Six particles on a line with contact forces, of masses 3, 3, 3, 3, 1 and 1

In the 1D continuum (ħ = 1), six particles with masses 3, 3, 3, 3, 1 and 1 have
H = p₁²/6 + p₂²/6 + p₃²/6 + p₄²/6 + p₅²/2 + p₆²/2 − 2δ(x₁₅) − 2δ(x₁₆) − 2δ(x₂₅) − 2δ(x₂₆) − 2δ(x₃₅) − 2δ(x₃₆) − 2δ(x₄₅) − 2δ(x₄₆) − δ(x₅₆).
E is the bottom of the spectrum at zero total momentum, with no exchange symmetry imposed. Here xᵢⱼ = xᵢ − xⱼ.

Final and intermediate bounds are rounded outwards (lower ones down, upper ones up). Percentage gaps come from the printed bounds.

1. Pairs. If the momentum k is conjugate to a separation x, the lowest level of ak² − gδ(x) is −g²/(4a). A sum of such terms is at least the sum of their minima, and repulsions can be dropped. If each particle splits its kinetic energy equally among its attractive pairs, they get a = 11/60, 11/60, 11/60, 11/60, 11/60, 11/60, 11/60, 11/60, 0.2, and E ≥ −(8·4/(11/60) + 1/0.2)/4 = −1975/44 ≥ −44.89.

2. Local energy. The kinks of ψ = exp(−(1/2)(3|x₁₅| + 3|x₁₆| + 3|x₂₅| + 3|x₂₆| + 3|x₃₅| + 3|x₃₆| + 3|x₄₅| + 3|x₄₆| + |x₅₆|)) cancel every δ. With the particles in a given order, ψ decays along each gap at a rate that sums the coefficients across it. Let Q = Σ (change of rate at a particle)²/(its mass). With rates in units of 1/2, Hψ/ψ = −(1/8)Q. Up to symmetry, with relative multiplicities marked ×, the orders are
123456 (×2): rates 6, 12, 18, 24, 13; Q = 6²/3 + 6²/3 + 6²/3 + 6²/3 + 11² + 13² = 338
123546 (×2): rates 6, 12, 18, 13, 13; Q = 6²/3 + 6²/3 + 6²/3 + 5² + 13² = 230
123564 (×2): rates 6, 12, 18, 13, 6; Q = 6²/3 + 6²/3 + 6²/3 + 5² + 7² + 6²/3 = 122
125346 (×2): rates 6, 12, 13, 13, 13; Q = 6²/3 + 6²/3 + 1² + 13² = 194
125364 (×2): rates 6, 12, 13, 13, 6; Q = 6²/3 + 6²/3 + 1² + 7² + 6²/3 = 86
125634: rates 6, 12, 13, 12, 6; Q = 6²/3 + 6²/3 + 1² + 1² + 6²/3 + 6²/3 = 50
152346 (×2): rates 6, 13, 13, 13, 13; Q = 6²/3 + 7² + 13² = 230
152364: rates 6, 13, 13, 13, 6; Q = 6²/3 + 7² + 7² + 6²/3 = 122
512346: rates 13, 13, 13, 13, 13; Q = 13² + 13² = 338
By Barta's inequality a worst order, 123456, gives E ≥ −(1/8)·338 = −42.25.

3. The same ψ as a trial state. An order's weight is its relative multiplicity (1 unless marked) over the product of its rates:
Σ weights = 2/404352 + 2/219024 + 2/101088 + 2/158184 + 2/73008 + 1/67392 + 2/171366 + 1/79092 + 1/371293 ≤ 0.00011575,
Σ weights·Q = 676/404352 + 460/219024 + 244/101088 + 388/158184 + 172/73008 + 50/67392 + 460/171366 + 122/79092 + 338/371293 ≥ 0.016873,
so E ≤ −(1/8)·0.016873/0.00011575 = −16873/926 ≤ −18.22.

Result: −42.25 ≤ E ≤ −18.22. Relative to the trial state's total binding, 18.22, the gaps are 146% (equal shares) and 132% (local energy). Orders equivalent to 123456 hold 4.3% of ψ², and those equivalent to 125364, with the largest weight, hold 23.7%.

Second case. Six particles with masses 3, 3, 3, 3, 1 and 1 have
H = p₁²/6 + p₂²/6 + p₃²/6 + p₄²/6 + p₅²/2 + p₆²/2 − δ(x₁₂) − δ(x₁₃) − δ(x₁₄) − δ(x₁₅) − 4δ(x₁₆) − δ(x₂₃) − δ(x₂₄) − δ(x₂₅) − 4δ(x₂₆) − δ(x₃₄) − δ(x₃₅) − 4δ(x₃₆) − δ(x₄₅) − 4δ(x₄₆) − 3δ(x₅₆).

1. Pairs. If each particle splits its kinetic energy equally among its pairs, they get a = 1/15, 1/15, 1/15, 2/15, 2/15, 1/15, 1/15, 2/15, 2/15, 1/15, 2/15, 2/15, 2/15, 2/15, 0.2, and E ≥ −(6/(1/15) + 4/(2/15) + 4·16/(2/15) + 9/0.2)/4 = −161.25.

2. Local energy. The kinks of ψ = exp(−(3/4)(2|x₁₂| + 2|x₁₃| + 2|x₁₄| + |x₁₅| + 4|x₁₆| + 2|x₂₃| + 2|x₂₄| + |x₂₅| + 4|x₂₆| + 2|x₃₄| + |x₃₅| + 4|x₃₆| + |x₄₅| + 4|x₄₆| + 2|x₅₆|)) cancel every δ. With rates in units of 3/4, Hψ/ψ = −(9/32)Q. Up to symmetry the orders are
123456: rates 11, 18, 21, 20, 18; Q = 11²/3 + 7²/3 + 3²/3 + 1²/3 + 2² + 18² = 388
123465: rates 11, 18, 21, 20, 6; Q = 11²/3 + 7²/3 + 3²/3 + 1²/3 + 14² + 6² = 292
123546: rates 11, 18, 21, 21, 18; Q = 11²/3 + 7²/3 + 3²/3 + 3²/3 + 18² = 1160/3
123564: rates 11, 18, 21, 21, 11; Q = 11²/3 + 7²/3 + 3²/3 + 10² + 11²/3 = 200
123645: rates 11, 18, 21, 15, 6; Q = 11²/3 + 7²/3 + 3²/3 + 6² + 9²/3 + 6² = 476/3
123654: rates 11, 18, 21, 15, 11; Q = 11²/3 + 7²/3 + 3²/3 + 6² + 4² + 11²/3 = 152
125346: rates 11, 18, 20, 21, 18; Q = 11²/3 + 7²/3 + 2² + 1²/3 + 3²/3 + 18² = 388
125364: rates 11, 18, 20, 21, 11; Q = 11²/3 + 7²/3 + 2² + 1²/3 + 10² + 11²/3 = 604/3
125634: rates 11, 18, 20, 18, 11; Q = 11²/3 + 7²/3 + 2² + 2² + 7²/3 + 11²/3 = 364/3
126345: rates 11, 18, 20, 15, 6; Q = 11²/3 + 7²/3 + 2² + 5²/3 + 9²/3 + 6² = 132
126354: rates 11, 18, 20, 15, 11; Q = 11²/3 + 7²/3 + 2² + 5²/3 + 4² + 11²/3 = 376/3
152346: rates 11, 15, 20, 21, 18; Q = 11²/3 + 4² + 5²/3 + 1²/3 + 3²/3 + 18² = 392
152364: rates 11, 15, 20, 21, 11; Q = 11²/3 + 4² + 5²/3 + 1²/3 + 10² + 11²/3 = 616/3
162345: rates 11, 21, 20, 15, 6; Q = 11²/3 + 10² + 1²/3 + 5²/3 + 9²/3 + 6² = 212
512346: rates 6, 15, 20, 21, 18; Q = 6² + 9²/3 + 5²/3 + 1²/3 + 3²/3 + 18² = 1196/3
By Barta's inequality the worst order, 512346, gives E ≥ −(9/32)·(1196/3) = −897/8 ≥ −112.13.

3. The same ψ as a trial state.
Σ weights = 1/1496880 + 1/498960 + 1/1571724 + 1/960498 + 1/374220 + 1/686070 + 1/1496880 + 1/914760 + 1/784080 + 1/356400 + 1/653400 + 1/1247400 + 1/762300 + 1/415800 + 1/680400 ≤ 0.000021841,
Σ weights·Q = 388/1496880 + 292/498960 + (1160/3)/1571724 + 200/960498 + (476/3)/374220 + 152/686070 + 388/1496880 + (604/3)/914760 + (364/3)/784080 + 132/356400 + (376/3)/653400 + 392/1247400 + (616/3)/762300 + 212/415800 + (1196/3)/680400 ≥ 0.0048198,
so E ≤ −(9/32)·0.0048198/0.000021841 ≤ −62.06.

Result: −112.13 ≤ E ≤ −62.06. Relative to the trial state's total binding, 62.06, the gaps are 160% (equal shares) and 80.7% (local energy). Orders equivalent to 512346 hold 6.7% of ψ², and those equivalent to 126345, with the largest weight, hold 12.8%.